Relaxation rate of a birth–death process with self-repressed production

A count n = 0, 1, 2, … rises by one at rate b(n) = 12n²/(n² + 25) + 40/(n + 2) (cooperative self-activation + self-repressed production) and falls by one at rate d(n) = 2n (decay). Bound the generator's gap Δ, with no cut-off on n.

Bounds are rounded outwards (lower ones down, upper ones up), and the constant B in Hardy's inequality is rounded up. Percentages come from the printed bounds.

For any observable f, the differences f(n+1) − f(n) decay under a tridiagonal matrix whose row n is −d(n), a(n) = b(n) + d(n+1), −b(n+1). Constants drop out, so its lowest level is Δ. A positive trial vector with successive ratios v(n) gives Chen's Barta-type bound Δ ≥ inf κ(n), κ = a(n) − d(n)/v(n−1) − b(n+1)v(n).
With v = 1, κ = (2n⁶ + 14n⁵ + 174n⁴ + 114n³ + 1152n² + 4000n + 32000)/[(n + 3)(n + 2)(n² + 2n + 26)(n² + 25)], and runs 320/39, 4.14, 2.48, 1.83, 1.64, 697/427, 1.69, 1.76, …. Its least value is at n = 5, so Δ ≥ 697/427.

From π(n+1)/π(n) = b(n)/d(n+1), the equilibrium π runs 0.0014, 0.014, 0.050, 0.097, 0.14, 0.15, 0.15, 0.13, 0.10, 0.070, 0.045, 0.026, 0.014, 0.0072, 0.0034, …, with median 6. Hardy's inequality gives Δ ≥ 1/(4B), where B is the largest product of a tail's probability and the resistance Σ1/(πb) between it and the median. From the unrounded π, the largest on each side are 0.2979 × 1.207 for n ≤ 4 and 0.1692 × 1.967 for n ≥ 9. So Δ ≥ 1/(4 × 0.36) ≥ 0.694.

To force κ ≥ x, take p(n) = b(n+1)v(n) from the pivots p(n) = a(n) − x − b(n)d(n)/p(n−1). Long values of b, d and a are shown to five digits, but used unrounded:
n | b | d | a | p at x = 1.81, rounded down | at 1.82, up
0 | 20 | 0 | 22 | 20.19 | 20.18
1 | 538/39 | 2 | 694/39 | 14.618 | 14.608
2 | 338/29 | 4 | 512/29 | 12.655 | 12.644
3 | 190/17 | 6 | 326/17 | 12.067 | 12.053
4 | 1396/123 | 8 | 2626/123 | 12.015 | 11.997
5 | 82/7 | 10 | 166/7 | 12.154 | 12.13
6 | 737/61 | 12 | 1591/61 | 12.343 | 12.31
7 | 4126/333 | 14 | 9454/333 | 12.526 | 12.479
8 | 1124/89 | 16 | 2726/89 | 12.687 | 12.617
9 | 7466/583 | 18 | 32.806 | 12.827 | 12.717
10 | 194/15 | 20 | 524/15 | 12.957 | 12.774
11 | 13.022 | 22 | 37.022 | 13.101 | 12.775
12 | 13.082 | 24 | 39.082 | – | 12.686
13 | 3818/291 | 26 | 41.120 | – | 12.411
14 | 5809/442 | 28 | 43.143 | – | 11.673
15 | 1118/85 | 30 | 3838/85 | – | 9.5295
16 | 13.155 | 32 | 47.155 | – | 1.1616
17 | 13.150 | 34 | 49.150 | – | −337.56
As p(11) ≥ b(12), continue with v = 1. Then κ(12 + j) − 1.81 ≥ (19j⁶ + 1501j⁵ + 54293j⁴ + 1055287j³ + 11005614j² + 56024586j + 104460140)/[100(j + 15)(j + 14)(j² + 26j + 194)(j² + 24j + 169)] ≥ 0, so Δ ≥ 1.81. The pivot −337.56 shows that a finite block has a level at or below 1.82, so Δ ≤ 1.82.

The same two tests, with x optimized:
pivots kept | tail v | Δ ≥ | Δ ≤ | width over the best upper bound | seconds
3 | 1 | 1.63 | 9.70 | 444% | 0.3
7 | 1 | 1.761 | 3.39 | 90% | 0.3
10 | 1 | 1.801 | 2.26 | 25% | 0.3
13 | 1 | 1.8132 | 1.904 | 5.0% | 0.3
16 | 1 | 1.81539 | 1.826 | 0.58% | 0.3
20 | 1 | 1.81556 | 1.81580 | 0.013% | 0.3
23 | 1 | 1.81556 | 1.81558 | 0.0011% | 0.3

So 1.81556 ≤ Δ ≤ 1.81558, a width of 0.0011% of the upper bound. Hardy reaches 38% of that bound, and v = 1 reaches 90%. The test function n has ⟨b⟩/Var n ≈ 12.1/6.64, about 1.00 times that bound (uncertified).